Random springs in a harmonic rock-salt lattice: the zero-point energy

Atoms of mass 1 (A) and 1/2 (B) on an infinite rock-salt lattice of A and B atoms move in three dimensions. A spring along the unit vector d costs ½K(d·(x_i − x_j))², with K = 4 to first neighbours (3 springs per atom) and K = 1 to second neighbours (6 springs per atom). Independently, with probability 3/4, each spring has its stiffness multiplied by 1/4.
Bound the quantum ground-state energy per atom, e, with ħ = 1.

Bounds and ranges, including those in percent, are rounded outwards (lower ends down, upper ends up). Gaps and other percentages come from the printed bounds.

Let ξ = 1 or 1/4 be the factor on a spring's stiffness, so that ξ_k = ⟨ξᵏ⟩ = 7/16, 19/64, 67/256, 259/1024. With D the force-constant matrix in mass-weighted coordinates, e = ½ tr √D per atom. This is 6.0396 to 6.0412 if every ξ = 1, and 3.0198 to 3.0206 if every ξ = 1/4. It is jointly concave in the ξ's and, as a trace norm, jointly convex in their square roots. By Jensen's inequality, the uniform crystal with ξ = 7/16 gives e ≤ 3.996, and that with ξ = 25/64 = ⟨√ξ⟩² gives e ≥ 3.774. The latter is also the energy of two pure domains, up to rounding.

At most μ₀ = 3 modes per atom can have ω > 0. The moments μ_k = tr Dᵏ per atom are sums over closed walks on the springs. Staying on one has the weight K(1/m_i + 1/m_j), and stepping to another at the same atom ±K/m times the cosine of their angle. Using one spring j times brings a factor ξ_j:
μ₁ = 54ξ₁ = 189/8
μ₂ = 492ξ₂ + 810ξ₁² = 38541/128
μ₃ = 5400ξ₃ + 20844ξ₁ξ₂ + 9423ξ₁³ = 20109897/4096
μ₄ = 63024ξ₄ + 294432ξ₁ξ₃ + 129513ξ₂² + 468702ξ₁²ξ₂ + (159903/2)ξ₁⁴ ≈ 90630.81

Now 2e sums ω over the modes, and μ_k sums ω²ᵏ. By Hölder's inequality, e ≤ ½√(μ₀μ₁) ≤ 4.210 and e ≥ ½√(μ₁³/μ₂) ≥ 3.308. Polynomials that are nonnegative for ω ≥ 0 and have no odd power beyond ω, summed over the modes, do better:
(ω − 2)²(ω − 4)²(ω² + 12ω + 44) = ω⁶ − 48ω⁴ + 1200ω² − 3456ω + 2816 ≥ 0, so 6912e ≤ 2816μ₀ + 1200μ₁ − 48μ₂ + μ₃, or e ≤ 3.944.
ω(ω − 3)²(ω − 4)²(61ω³ + 854ω² + 4309ω + 8232) = 61ω⁸ − 3194ω⁶ + 64621ω⁴ − 762480ω² + 1185408ω ≥ 0, so 2370816e ≥ 762480μ₁ − 64621μ₂ + 3194μ₃ − 61μ₄, or e ≥ 3.673.

Such polynomials with n double roots need the moments up to μ_2n, and the best roots are Gauss nodes. The moments are exact, from an expansion in the fluctuations of ξ with the listed number of terms.
n | μ_2n/μ_(2n−1) | terms | e ≥ | e ≤ | gap/upper bound | seconds from n − 1 to n
2 | 18.5 | 10416 | 3.723 | 3.940 | 5.5% | 0.02
3 | 20.8 | 312360 | 3.823 | 3.907 | 2.1% | 0.6
In all, 3.823 ≤ e ≤ 3.907.

The random mixture lies 1.2% to 3.6% above two pure domains. At other probabilities, with n = 3 or the domains for the lower bound:
probability | μ₁ | μ₂ | e ≥ | e ≤ | excess over domains
0.1 | 49.95 | 1138.9 | 5.752 | 5.798 | 0.2% to 1.1%
0.25 | 43.875 | 911.41 | 5.349 | 5.402 | 1.1% to 2.3%
0.5 | 33.75 | 577.78125 | 4.624 | 4.691 | 2.0% to 3.6%
0.9 | 17.55 | 162.43125 | 3.321 (domains) | 3.393 | at most 2.2%